Weighted clusters for the SU(3) Heisenberg model on the triangle-decorated honeycomb lattice, J = (1, 1)

SU(3) spins, each with three colours, sit on the infinite honeycomb lattice with an extra site joined to both ends of every bond. Its 2D cell has five sites (A1, A2, B1 to B3), and A2(−1,0) is A2 shifted by (−1,0) cells. Each cell's nine bonds form two symmetry classes:
class 1, J₁ = 1: A1–A2, A1–A2(−1,0), A1–A2(0,−1) (original bonds, making a connected net)
class 2, J₂ = 1: A1–B1(0,−1), A1–B2, A1–B3(−1,0), A2–B1, A2–B2, A2–B3 (making a connected net)
H = Σ J Pᵢⱼ counts each bond once. Pᵢⱼ swaps two sites' colours. Bound the ground-state energy per site, e.

Bounds are rounded outwards (lower ones down, upper ones up), and a tiny safety margin can shift even round values. Unless stated otherwise, gaps and percentages come from the printed numbers.

Let p₁, p₂ be the means of ⟨P⟩ over each class. Then e = 0.6 p₁ + 1.2 p₂. The contents of Young diagrams with at most three rows show p₁ + 3p₂ ≥ −2 on a four-arm star (A1, A2, B2, B1(0,−1), B3(−1,0)) and 3p₁ + 3p₂ ≥ −2 on a six-arm star (A1, A2, B2, A2(−1,0), A2(0,−1), B1(0,−1), B3(−1,0)). Multiplying by 0.3 and 0.1 and summing gives e ≥ −0.8000.

Any state bounds e from above. These repeat a unit along the given cell vectors, perhaps with commuting or disjoint gates on top, so that interval arithmetic can evaluate them on the infinite lattice.
optimized unit | repeated by | e ≤
five unentangled spins | (1,0) (0,1) | 10⁻⁶
two 10-site clusters | (2,0) (0,2) | −0.4611
two 10-site clusters joined by four 3-site gates | (2,0) (0,2) | −0.5167

For Anderson's cluster bound, spread one cell's total couplings, 3 for p₁ and 6 for p₂, over the matching terms in a cluster, to make an operator W. Averaged over its symmetry copies, ⟨W⟩ = 5e in the ground state, so e ≥ λ/5 for its lowest eigenvalue λ. The weights can be tuned, and other terms added with weights that cancel over equivalent places, since neither changes that average. These are five of 32 clusters tried with tuned weights, each the best trade-off of bound and simplicity in its size range, except III, picked as a weaker contrast:
I, A1 with four of its six neighbours: A1, B1(0,−1), B3(−1,0), A2(−1,0), A2(0,−1)
II, A1 with its six neighbours: A1, B2, B1(0,−1), B3(−1,0), A2, A2(−1,0), A2(0,−1)
III, B1 with its two neighbours and four further sites: B1, A2, A1(0,1), A1, A1(1,0), A2(0,1), A2(−1,1)
IV, B1 with its two neighbours and six further sites: B1, A1(0,1), A2, B2, B3, A1, A1(1,0), B2(0,1), B3(−1,1)
V, B1 with its two neighbours and eight further sites: B1, A2, A1(0,1), B2, B3, B2(0,1), B3(−1,1), A1, A1(1,0), A2(0,1), A2(−1,1)

The table has certified lower bounds on e, with the number of free weights in brackets. The gap is from a row's best bound to the best trial state's energy, relative to 1.1167, that state's depth below the infinite-temperature energy 0.6.
cluster | sites | bonds by class | equal weights | tuned weights | added pair terms | added three-site terms | gap | seconds
I | 5 | 2+4 | −1.2001 | −1.0001 (1) | none free | none free | 43% | 0.1
II | 7 | 3+6 | −1.0001 | −0.6848 (1) | none free | none free | 15% | 0.3
III | 7 | 5+2 | −1.2559 | −1.2085 (1) | −1.1992 (2) | −1.1922 (3) | 60% | 0.3
IV | 9 | 3+8 | −0.9193 | −0.6836 (5) | −0.6824 (12) | −0.6772 (32) | 14% | 3
V | 11 | 5+10 | −0.9422 | −0.6744 (3) | −0.6738 (7) | not run | 14% | 8
On V, tuned weights close 63% of the gap from −0.9422 and added pair terms 0.14%. The 5 sites of I beat the 7 of III by 0.1921.

Number the sites of V from 1 to 11. Each row's terms share its weight evenly.
for | terms | equal weight | mean in a ground state of that W | tuned weight
p₁ | 2–3 | 0.6 | −0.007 | 1.01
p₁ | 2–8, 2–9, 3–10, 3–11 | 2.4 | −0.421 | 1.99
p₂ | 1–2, 1–3 | 1.2 | −0.239 | 2.02
p₂ | 2–4, 2–5, 3–6, 3–7 | 2.4 | −0.421 | 3.84
p₂ | 4–8, 5–9, 6–10, 7–11 | 2.4 | −1.000 | 0.14
Equal weights let p₂ be −1.000 on 4–8 but −0.239 on the equivalent 1–2. Tuning gives these two terms the weights 0.035 and 1.0, and both means become −0.519 in a mixture of the tuned W's lowest states. For the Young diagrams [5,3,3], [7,2,2], [4,4,3], [6,3,2], [5,4,2], W's lowest levels are −3.3716, −3.3649, −3.3573, −3.3542, −3.3361, and no other sector goes below the least of them. With these rounded weights, interval Cholesky factorization proves W ≥ −3.3716, so e ≥ −0.6744.

That optimum still tells apart operators that the lattice makes equivalent. Added terms equalize the sets (a) and (b) in turn, each the best of up to four tried, using three of the four further free weights.
set | added terms | mean just before its turn | weight
(a) | P on 2–10, 2–11, 3–8, 3–9 | 0.358 | 0.043
(a) | P on 8–9, 10–11 | 0.153 | −0.043
(b) | P on 1–8, 1–9, 1–10, 1–11 | 0.688 | 0.036
(b) | P on 2–6, 2–7, 3–4, 3–5 | 0.673 | 0.014
(b) | P on 4–9, 5–8, 6–11, 7–10 | 0.643 | −0.05
The five earlier weights are now 1.016, 1.984, 2.01, 3.828, 0.162. With this rounding, W ≥ −3.3689, so e ≥ −0.6738, a gain of 0.0006. With unrounded weights, the two steps bring 54% and 46% of the gain.

So −0.6738 ≤ e ≤ −0.5167, which is 0.5167 to 0.6738 below the unentangled state's 0.
uncertified mean | optimum of cluster V | best trial state | difference × coefficient in e
p₁ | −0.0921 | 0.0201 | 0.0673
p₂ | −0.5154 | −0.4407 | 0.0896
The last column adds up to 0.1569, which differs from cluster V's gap of 0.1571 owing to rounding.

Retuning cluster IV, without added terms, at other values of J₂ gives these bounds, beside its uncertified means:
J₂ | e ≥ | p₁ | p₂
0.25 | −0.3543 | −0.59 | −0.01
0.5 | −0.4001 | −0.35 | −0.32
0.75 | −0.5309 | −0.17 | −0.48
1.25 | −0.8496 | 0.003 | −0.57
1.5 | −1.0223 | 0.04 | −0.58
2 | −1.3765 | 0.09 | −0.60
Used as a trial state at another J₂, the original ground state has energy e + (1.2 p₂)(J₂ − 1), which can't be below that row's bound. Since e ≤ −0.5167, J₂ = 2 gives p₂ ≥ (−1.3765 + 0.5167)/1.2 ≥ −0.717 and J₂ = 0.5 gives p₂ ≤ (−0.4001 + 0.5167)/(−0.6) ≤ −0.194.